Building a superpotential for a sum of inverse powers in four dimensions, one function at a time

In the continuum in four dimensions, H = −∇² + V(r) (ħ = 1, mass ½), with V(r) = −4/r + 0.5/r^(3/2). Bound the lowest level E with ℓ = 0 and with ℓ = 2 by factorizing H. Errors are relative to the binding energy.

Bounds are rounded outwards (lower ones down, upper ones up). Errors come from the printed numbers, unless stated otherwise.

For ℓ = 0 and any φ(r), let A = d/dr − 3/(2r) + φ. On reduced radial functions H = A†A + L, where L = V + φ′ + 3φ/r − φ², so E ≥ inf L (Barta), as A†A ≥ 0. If the solution of Au = 0 has a finite norm and energy, it gives the upper bound ⟨L⟩. Maximizing inf L is a convex problem. Of 27 candidate terms, each step adds the one that does best and can be rounded and proved in interval arithmetic, with near ties going to the shorter formula. A few of the others, picked by rank, are compared with it, using unrounded and uncertified optima. The tables give each step's bounds, L at a few radii, and the time to round and prove the lower bound. Errors are measured from the middle of the node count's interval.

1. Alone, a constant leaves an error of 3.4%. Using 1/(5 + r) instead would make it 4.8 times as large, and using e^(−0.2r) instead would make it 5.8 times as large. With φ = 1.12, L = 0.5/r^(3/2) − 0.64/r − 1.2544 ≥ −1.41, tightest at r ≈ 1.4. Here u = r^(3/2) exp(−1.12r).
2. Adding 1/(0.5 + r) removes 87% of the error. That gain would be 96% as large with r/√(1 + r²), 72% with r e^(−0.5r) and 9.7% with 1/r^(3/4). With φ = 1.168 − 0.144/(0.5 + r), L = 0.5/r^(3/2) − 0.496/r − 1.364224 − 0.432/(r(0.5 + r)) + 0.336384/(0.5 + r) + 0.123264/(0.5 + r)² ≥ −1.3695, tightest at r ≈ 0.89 and 6.4. Here u = r^(3/2) (0.5 + r)^(0.144) exp(−1.168r).
3. Adding r/√(0.25 + r²) removes 62% of the error. That gain would be 78% as large with 1/(1 + r), 54% with r e^(−r) and under 1% with 1/√r. With φ = 1.07 − 0.128/(0.5 + r) + 0.0917r/√(0.25 + r²), φ′ = 0.512/(1 + 2r)² + 0.1834/(1 + 4r²)^(3/2) and L ≥ −1.3657, tightest at r ≈ 0.52 and 2.0.
4. Adding r/(0.25 + r²) removes 43% of the error. That gain would be 68% as large with r/√(1 + r²). With φ = 1.106 − 0.17/(0.5 + r) + 0.0594r/√(0.25 + r²) + 0.0246r/(0.25 + r²), φ′ = 0.68/(1 + 2r)² + 0.1188/(1 + 4r²)^(3/2) − 0.0984(1 + 2r)(2r − 1)/(1 + 4r²)² and L ≥ −1.3647, tightest at r ≈ 1.3.

A validated node count gives −1.3633484 < E < −1.3633483.
step | lower | error | upper | error | L(0.3) | L(0.94) | L(1.7) | L(2.7) | L(5) | time
1 | −1.41 | 3.4% | −1.3608 | 0.19% | −0.345 | −1.387 | −1.405 | −1.379 | −1.338 | 5 ms
2 | −1.3695 | 0.45% | −1.36320 | 0.011% | −1.162 | −1.3694 | −1.3675 | −1.3681 | −1.3692 | 20 ms
3 | −1.3657 | 0.17% | −1.363310 | 0.0028% | −1.3192 | −1.3644 | −1.3655 | −1.3653 | −1.3631 | 60 ms
4 | −1.3647 | 0.099% | −1.363327 | 0.0016% | −1.3527 | −1.3643 | −1.3646 | −1.3646 | −1.3645 | 80 ms

Refitting without one term multiplies the final unrounded error by 21 (a constant), 4.6 (1/(0.5 + r)), 2.7 (r/√(0.25 + r²)) and 1.8 (r/(0.25 + r²)). At step 4 the dual optimum (uncertified), the lowest-energy distribution that these terms can't rule out, puts probabilities 0.052, 0.677 and 0.271 at r ≈ 0.397, 1.30 and 3.72. Its ⟨r⟩ ≈ 1.91 and ⟨V⟩ ≈ −2.55 compare with the true 1.81 and −2.55.

For ℓ = 2, L = V + φ′ + 7φ/r − φ².

1. Alone, a constant leaves an error of 0.59%. Using 1/(20 + r) instead would make it 13 times as large, and using e^(−0.05r) instead would make it 17 times as large. With φ = 0.53, L = 0.5/r^(3/2) − 0.29/r − 0.2809 ≥ −0.2954, tightest at r ≈ 6.7. Here u = r^(7/2) exp(−0.53r).
2. Adding 1/(2 + r) removes 95% of the error. That gain would be 97% as large with r/√(25 + r²). With φ = 0.5413 − 0.12/(2 + r), L = 0.5/r^(3/2) − 0.2109/r − 0.29300569 − 0.84/(r(2 + r)) + 0.129912/(2 + r) + 0.1056/(2 + r)² ≥ −0.293753, tightest at r ≈ 5.3 and 18. Here u = r^(7/2) (2 + r)^(0.12) exp(−0.5413r).
3. Adding r/√(4 + r²) removes 78% of the error. That gain would be 76% as large with 1/(5 + r). With φ = 0.524 − 0.109/(2 + r) + 0.01654r/√(4 + r²), L = 0.5/r^(3/2) − 0.332/r − 0.274576 + 0.13232/√(4 + r²) − 0.01733392r/√(4 + r²) − 0.763/(r(2 + r)) + 0.114232/(2 + r) − 0.0002735716r²/(4 + r²) + 0.00360572r/((2 + r)√(4 + r²)) + 0.097119/(2 + r)² − 0.01654r²/(4 + r²)^(3/2) ≥ −0.293689, tightest at r ≈ 3.8 and 7.9.

A validated node count gives −0.293670427 < E < −0.293670426.
step | lower | error | upper | error | L(2) | L(4.9) | L(7.3) | L(10) | L(20) | time
1 | −0.2954 | 0.59% | −0.293645 | 0.0087% | −0.2491 | −0.2940 | −0.2953 | −0.2941 | −0.2898 | 7 ms
2 | −0.293753 | 0.028% | −0.29367015 | 0.000094% | −0.28760 | −0.293748 | −0.293729 | −0.293725 | −0.293746 | 30 ms
3 | −0.293689 | 0.0063% | −0.293670406 | 7.0×10⁻⁶% | −0.29244 | −0.293682 | −0.293687 | −0.293679 | −0.293514 | 0.2 s

At step 3 the dual optimum (uncertified), the lowest-energy distribution that these terms can't rule out, puts probabilities 0.212 and 0.788 at r ≈ 3.74 and 8.38. Its ⟨r⟩ ≈ 7.40 and ⟨V⟩ ≈ −0.572 compare with the true 7.56 and −0.572.

These factorizations alone put the excitation energy between 1.0696 and 1.0711.